Weighted Anderson clusters for the spin-(3/2, 1) Heisenberg sawtooth chain

Each cell n ∈ ℤ has spins aₙ and bₙ of lengths 3/2 and 1 (ħ = 1), and

H = Σₙ [aₙ·bₙ + bₙ·aₙ₊₁ + 2 aₙ·aₙ₊₁].

Bound the ground-state energy per cell, e, by sharing each coupling among its copies in a finite cluster, equally and then optimally.

Gaps come from the printed, rounded bounds.

If the translates of K add up to H, then e is at least K's lowest level. All bounds are verified and rounded outwards. On the consecutive sites a₁, b₁, a₂, equal shares give

K = a₁·b₁ + b₁·a₂ + 2 a₁·a₂.

The sectors of K begin at −7.5 for total spin 0 (1 multiplet), −7.5 for 1 (3), −4.5 for 2 (3), 0.5 for 3 (2) and 7.5 for 4 (1). So e ≥ −7.5.

On the consecutive sites a₁, b₁, a₂, b₂, a₃ (written a₁…a₃), equal shares give

K = (1/2) (a₁·b₁ + a₂·b₂ + b₁·a₂ + b₂·a₃) + a₁·a₂ + a₂·a₃.

The lowest sectors of K begin at −6.7092 for total spin ½ (15 multiplets), −6.604 for 3/2 (24), −6.246 for 5/2 (24) and −5.850 for 7/2 (18). So e ≥ −6.710.

The lowest multiplet has ⟨a₁·b₁⟩ = −2.01 and ⟨a₂·b₂⟩ = 1.07; ⟨b₁·a₂⟩ = 1.07 and ⟨b₂·a₃⟩ = −2.01. To first order, moving part of a positive coupling to a copy with a higher mean raises the level. Optimizing and rounding gives

K = 0.4 a₁·b₁ + 0.6 a₂·b₂ + 0.6 b₁·a₂ + 0.4 b₂·a₃ + a₁·a₂ + a₂·a₃.

The lowest sectors of K begin at −6.212 for total spin ½, −6.403 for 3/2, −6.415 for 5/2 and −6.4401 for 7/2. So e ≥ −6.441. This cluster's −6.411 in the table below uses the shares before rounding.

Matrix-product states of bond dimension χ give e ≤ −5.726 (χ = 2), −5.939 (χ = 4), −5.995 (χ = 8), −6.009 (χ = 16), −6.018 (χ = 32) and −6.019 (χ = 48). For 7 of the 11 clusters tried, picked by their results, the table has the lower bound with equal shares, that level's total spin, and the bound with optimized shares. A gap is the distance to −6.019 as a fraction of |e| ≈ 6.019.

cluster | spins | states | equal shares | total spin | gap | optimized | gap | time
a₁b₁a₂ | 3 | 48 | −7.5 | degenerate | 25% | −7.5 | 25% | 0.01 s
a₁…b₂ | 4 | 144 | −8.384 | 2 | 39% | −7.5 | 25% | 0.01 s
a₁…a₃ | 5 | 576 | −6.710 | ½ | 11% | −6.411 | 6.5% | 0.03 s
a₁…b₃ | 6 | 1728 | −7.286 | ½ | 21% | −6.411 | 6.5% | 0.2 s
b₁…b₄ | 7 | 5184 | −7.467 | 5/2 | 24% | −6.411 | 6.5% | 2 s
a₁…a₄ | 7 | 6912 | −6.528 | 0 | 8.5% | −6.324 | 5.1% | 0.3 s
a₁…b₄ | 8 | 20736 | −6.902 | 1 | 15% | −6.324 | 5.1% | 3 s

So −6.324 ≤ e ≤ −6.019. The lower bound comes from the row a₁…b₄, whose shares are listed below. Optimized, a₁…a₃ already beats the −6.528 of seven spins with equal shares. On a₁…a₃ optimizing gains 0.299. With the rest kept equal, reweighting aₙ·bₙ and bₙ·aₙ₊₁ alone recovers over 99.9% of the unrounded gain; aₙ·aₙ₊₁ alone, under 0.1%.

On a₁…b₄, the rounded shares below, listed from left to right, prove e ≥ −6.324. At the optimum, some state of the lowest level gives all copies of a term one mean. The means are uncertified.

term | copies' means at equal shares | new shares | common mean at the optimum | trial state
aₙ·bₙ | −0.97, 1.06, 1.17, −1.81 | 0.2, 0.54, 0.26, 0 | −0.381 | −0.428
bₙ·aₙ₊₁ | 0.03, −1.67, −1.75 | 0.27, 0.54, 0.19 | −0.404 | −0.428
aₙ·aₙ₊₁ | −3.03, −2.59, −2.83 | 0.5, 1, 0.5 | −2.769 | −2.582

Periodic rings have the uncertified energies per cell −5.1705 for 3 cells (above [−6.324, −6.019]) and −6.2931 for 4 (inside).

With coupling J on aₙ·aₙ₊₁, the cluster a₁…a₃ has these rounded best shares. The upper bounds use χ ≤ 16.

J | equal-share bound | shares of aₙ·bₙ | bₙ·aₙ₊₁ | aₙ·aₙ₊₁ | e ≥ | e ≤
0.5 | −3.244 | 0.48, 0.52 | 0.52, 0.48 | 0.25, 0.25 | −3.241 | −3.190
1 | −4 | 0.4, 0.6 | 0.6, 0.4 | 0.5, 0.5 | −3.985 | −3.726
3 | −9.633 | 0.42, 0.58 | 0.58, 0.42 | 1.5, 1.5 | −9.263 | −8.685
4 | −12.592 | 0.42, 0.58 | 0.58, 0.42 | 2, 2 | −12.187 | −11.449